23 + 5 unequal charges on the sphere S² with the Yukawa repulsion exp(−2r)/r

28 classical particles lie on the unit sphere in ℝ³: 23 of kind A with charge q = 1 and 5 of kind B with charge q = 4. A pair at chord distance r has the energy qq′ times exp(−2r)/r. Enclose the lowest total energy E₀.

Bounds are rounded outwards (lower ones down, upper ones up). Unless stated otherwise, gaps come from the printed bounds.

Write exp(−2r)/r as f(t), with t = x·y = 1 − r²/2. The zonal polynomials of S² are P₁ = t, P₂ = (3t² − 1)/2, P₃ = (5t³ − 3t)/2, P₄ = (35t⁴ − 30t² + 3)/8, … By the addition theorem, Σ_ij z_i z_j P_k(t_ij) ≥ 0 for any weights z.

First take z = q. Then any h = Σ c_k P_k ≤ f with c₁, c₂, … ≥ 0 gives E₀ ≥ [1849c₀ − 103h(1)]/2, as Σq = 43 and Σq² = 103. That is the Delsarte–Yudin problem for M = 1849/103 ≈ 17.951 equal particles. If their low multipoles vanished, a particle's partners would have Σ t^j = M⟨t^j⟩ − 1, with the uniform average ⟨t^j⟩, that is −1, 4.9838, −1, 2.5903, −1, 1.5645, … The best h of degree m touches f at the nodes t of their Gauss or Radau rule, with weights w, and proves 51.5 Σ w f. The table uses the unrounded t and w.
m | t (w) | f(t) | lower bound
1 | −0.059 (16.95) | 0.03741 | 32.6
2 | −1 (4.19), 0.250 (12.76) | 0.009158, 0.07045 | 48.2
3 | −0.611 (8.28), 0.467 (8.68) | 0.01538, 0.1230 | 61.5
4 | −1 (1.79), −0.359 (8.36), 0.558 (6.8) | 0.009158, 0.02245, 0.1621 | 67.2
5 | −0.809 (4.25), −0.136 (7.12), 0.610 (5.58) | 0.01172, 0.03255, 0.1933 | 70.07
6 | −1 (0.74), −0.700 (4.44), −0.068 (6.47), 0.620 (5.3) | 0.009158, 0.01358, 0.03679, 0.2008 | 70.51

A single h touches f at the same t for all pairs, whatever their charges. Instead give pairs of the kinds a and b their own h_ab = c_ab + Σ G_k[a, b] P_k ≤ f. If the matrices G_k are positive semidefinite, each multipole term T_k = ½ Σ_ij q_i q_j G_k[a_i, a_j] P_k(t_ij) is nonnegative, and E is a constant plus Σ_pairs qq′(f − h_ab) + Σ T_k. A certificate of degree 4, checked in interval arithmetic, is
h_AA = 0.11255 + 0.24 P₁ + 0.2181 P₂ + 0.1525 P₃ + 0.071 P₄
h_AB = 0.10535 + 0.1977 P₁ + 0.1617 P₂ + 0.0915 P₃ + 0.0313 P₄
h_BB = 0.09405 + 0.1629 P₁ + 0.1199 P₂ + 0.0557 P₃ + 0.0138 P₄
The G_k pass an exact positivity test, with determinants 1.1×10⁻⁵, 3.3×10⁻⁶, 0.00012, 1.1×10⁻⁷. The constant is qq′c_ab for each pair, less ½q² Σ_k G_k[a, a] for each particle:
E₀ ≥ 253 × 0.11255 + 460 × 0.10535 + 160 × 0.09405 − 11.5 × 0.6816 − 40 × 0.3523 = 70.05375.

Semidefinite programs give the best certificates. The middle columns are the dual optimum's nearest shell with at least 0.05 partners, as t (partners), and are uncertified.
degree | A around A | A around B | B around B | lower bound | seconds
1 | 0.004 (22) | −0.065 (23) | −0.139 (4) | 32.8 | 0.07
2 | 0.336 (17.28) | 0.239 (16.26) | 0.133 (3.39) | 48.9 | 0.1
4 | 0.676 (9.2) | 0.535 (8.26) | 0.372 (2.32) | 70.11 | 0.2
6 | 0.786 (5.47) | 0.598 (7.41) | 0.372 (1.88) | 76.54 | 0.3
9 | 0.813 (3.55) | 0.655 (7.66) | −0.054 (2.87) | 78.503 | 0.4
15 | 0.813 (3.54) | 0.66 (7.42) | −0.037 (2.54) | 78.566 | 0.8
24 | 0.813 (3.54) | 0.66 (7.4) | −0.031 (2.51) | 78.568 | 1.4

The best of 800 numerical descents (point group C2v) has its nearest pairs in these ranges (up to four in a row).
pairs | t (partners) | energy of all such pairs
A around A | 0.85 to 0.76 (3.48), 0.51 to 0.22 (4.78), 0.1 to −0.23 (6.43), −0.31 (0.7) | 29.1083
A around B | 0.69 to 0.62 (7.6), 0.32 (0.8), 0.25 to 0.13 (3.6), 0.04 (0.4) | 44.3909
B around B | 0.01 to −0.04 (2.4), −0.16 (0.8), −0.95 to −1 (0.8) | 5.2401
So 78.568 ≤ E₀ ≤ 78.740. Relative to the upper bound, the gap is 10% with a single h of degree 6, and with matrices 58% at degree 1, 38% at 2, 11% at 4, 2.8% at 6, 0.30% at 9, 0.22% at 15 and 0.22% at 24.

From unrounded values, the last gap comes from f − h on AA pairs (28%), f − h on AB pairs (17%), T₇ (11%), T₉ (9%) and other terms, each no larger (35% in all). In the degree-24 certificate, the top eigenvectors of G₁, G₂, …, times the charges, weight a B 2.98, 2.58, 2.07, 1.48, 0.83, 0.16, −0.53, −1.19 times as much as an A, against the charge ratio 4.